Counting the levels of a power plus a logarithm

In the continuum in three dimensions, H = −∇² + V(r) (ħ = 1, mass ½), with V(r) = r² − ln r. For E = 20, 15 and 10, limit the number N(ℓ) of levels below E with angular momentum ℓ, and the total Σ(2ℓ + 1)N(ℓ).

Limits and their constants are rounded outwards to the digits shown (lower ones down, upper ones up), before being turned into whole counts. The tables' limits and the percentages come from the printed numbers.

In t = ln r, N(ℓ) counts the levels of −d²/dt² − q below −λ², where λ = ℓ + ½ and q = r²(E − V). At E = 20, q = r²(20 − r² + ln r), which peaks at r ≈ 3.3 and vanishes at 2.06×10⁻⁹ and 4.64. As q ≤ 112.22 ≤ 11.5², only ℓ ≤ 10 can count (Hardy). Each nodal interval needs its own share of ∫q₊^p dt, where q₊ = max(q, 0) (Bargmann for p = 1, otherwise Glaser–Martin–Grosse–Thirring):
∫q₊ dt ≈ 110.55, times 1/2, gives N ≤ 55.28/λ
∫q₊² dt ≈ 8281.9, times 3/16, gives N ≤ 1553/λ³
∫q₊⁴ dt ≈ 7.1562×10⁷, times 945/8192, gives N ≤ 8256000/λ⁷
Solvable wells in t, with y ∝ r^b, give both limits. Morse's c + A(2y − y²) has ⌈(√A − √(λ² − c))/|b| − ½⌉ levels. A negative count means none. Interval arithmetic proves:
(a) Aimed at ℓ = 7, y = (r/3.3)² allows q ≥ −7.85 + 120(2y − y²), so N ≥ ⌈4.977 − √(λ² + 7.85)/2⌉.
(b) Aimed at ℓ = 0, y = (r/3.2)² allows q ≥ −2.41 + 110(2y − y²), so N ≥ ⌈4.744 − √(λ² + 2.41)/2⌉.
(c) Aimed at ℓ = 7, y = (r/3.3)² allows q ≤ 2.25 + 110(2y − y²), so N ≤ ⌈4.745 − √(λ² − 2.25)/2⌉ for λ² > 2.25.
(d) Aimed at ℓ = 0, y = (r/3.4)² allows q ≤ 120(2y − y²), so N ≤ ⌈4.978 − λ/2⌉.
The table has the three integral limits that depend on λ, which are to be rounded down, and the lettered ones, which are to be rounded up. Then come the range that all the limits prove, and the true N from a validated node count.
ℓ | p=1 | p=2 | p=4 | (a) | (b) | (c) | (d) | proved | N
0 | 110.6 | 12500 | 1060000000 | 3.55 | 3.92 | none | 4.73 | 4–5 | 5
1 | 36.9 | 461 | 484000 | 3.38 | 3.66 | none | 4.23 | 4–5 | 4
2 | 22.2 | 99.4 | 13600 | 3.09 | 3.27 | 3.75 | 3.73 | 4 | 4
3 | 15.8 | 36.3 | 1290 | 2.73 | 2.82 | 3.17 | 3.23 | 3–4 | 3
4 | 12.3 | 17.1 | 221 | 2.32 | 2.36 | 2.63 | 2.73 | 3 | 3
5 | 10.1 | 9.34 | 54.3 | 1.89 | 1.88 | 2.10 | 2.23 | 2–3 | 3
6 | 8.51 | 5.66 | 16.9 | 1.43 | 1.40 | 1.59 | 1.73 | 2 | 2
7 | 7.38 | 3.69 | 6.19 | 0.97 | 0.91 | 1.08 | 1.23 | 1–2 | 2
8 | 6.51 | 2.53 | 2.58 | 0.50 | 0.42 | 0.57 | 0.73 | 1 | 1
9 | 5.82 | 1.82 | 1.19 | 0.02 | −0.07 | 0.06 | 0.23 | 1 | 1
10 | 5.27 | 1.35 | 0.59 | −0.46 | −0.57 | −0.45 | −0.27 | 0 | 0
The total, 210, is bracketed by 4 + 12 + 20 + 21 + 27 + 22 + 26 + 15 + 17 + 19 = 183 and 5 + 15 + 20 + 28 + 27 + 33 + 26 + 30 + 17 + 19 = 220. For ℓ ≤ 10, Bargmann alone allows 1162, and all the integrals 803. Numerically, as λ rises from ½, N drops at λ ≈ 1.45, 3.49, 5.52, 7.55 and 9.58. These have Σλ ≈ 27.59 and Σλ³ ≈ 1523, which are 50% and 98% of their Lieb–Thirring limits, 55.28 and 1553.

At E = 15, q = r²(15 − r² + ln r), which peaks at r ≈ 2.9 and vanishes at 3.06×10⁻⁷ and 4.05. As q ≤ 64.4 ≤ 8.5², only ℓ ≤ 7 can count. The integrals are about 63.129, 2715.3 and 7728300, so N ≤ 31.57/λ, 509.2/λ³ and 891600/λ⁷.
(a) Aimed at ℓ = 0, y = (r/2.8)² allows q ≥ −0.92 + 62(2y − y²), so N ≥ ⌈3.437 − √(λ² + 0.92)/2⌉.
(b) Aimed at ℓ = 0, y = (r/2.9)² allows q ≤ 66(2y − y²), so N ≤ ⌈3.563 − λ/2⌉.
ℓ | p=1 | p=2 | p=4 | (a) | (b) | proved | N
0 | 63.2 | 4080 | 115000000 | 2.89 | 3.32 | 3–4 | 4
1 | 21.1 | 151 | 52200 | 2.54 | 2.82 | 3 | 3
2 | 12.7 | 32.6 | 1470 | 2.09 | 2.32 | 3 | 3
3 | 9.02 | 11.9 | 139 | 1.62 | 1.82 | 2 | 2
4 | 7.02 | 5.59 | 23.9 | 1.13 | 1.32 | 2 | 2
5 | 5.74 | 3.07 | 5.86 | 0.64 | 0.82 | 1 | 1
6 | 4.86 | 1.86 | 1.82 | 0.15 | 0.32 | 1 | 1
7 | 4.21 | 1.21 | 0.67 | −0.35 | −0.18 | 0 | 0
The total, 84, is bracketed by 3 + 9 + 15 + 14 + 18 + 11 + 13 = 83 and 4 + 9 + 15 + 14 + 18 + 11 + 13 = 84.

At E = 10, q = r²(10 − r² + ln r), which peaks at r ≈ 2.4 and vanishes at 0.0000454 and 3.35. As q ≤ 29.48 ≤ 5.5², only ℓ ≤ 4 can count. The integrals are about 28.605, 563.73 and 336270, so N ≤ 14.31/λ, 105.7/λ³ and 38800/λ⁷.
(a) Aimed at ℓ = 0, y = (r/2.3)² allows q ≥ −0.6 + 28(2y − y²), so N ≥ ⌈2.145 − √(λ² + 0.6)/2⌉.
(b) Aimed at ℓ = 0, y = (r/2.4)² allows q ≤ 30(2y − y²), so N ≤ ⌈2.239 − λ/2⌉.
ℓ | p=1 | p=2 | p=4 | (a) | (b) | proved | N
0 | 28.7 | 846 | 4970000 | 1.68 | 1.99 | 2 | 2
1 | 9.54 | 31.4 | 2280 | 1.30 | 1.49 | 2 | 2
2 | 5.73 | 6.77 | 63.6 | 0.83 | 0.99 | 1 | 1
3 | 4.09 | 2.47 | 6.04 | 0.35 | 0.49 | 1 | 1
4 | 3.18 | 1.16 | 1.04 | −0.14 | −0.01 | 0 | 0
The total is exactly 2 + 6 + 5 + 7 = 20.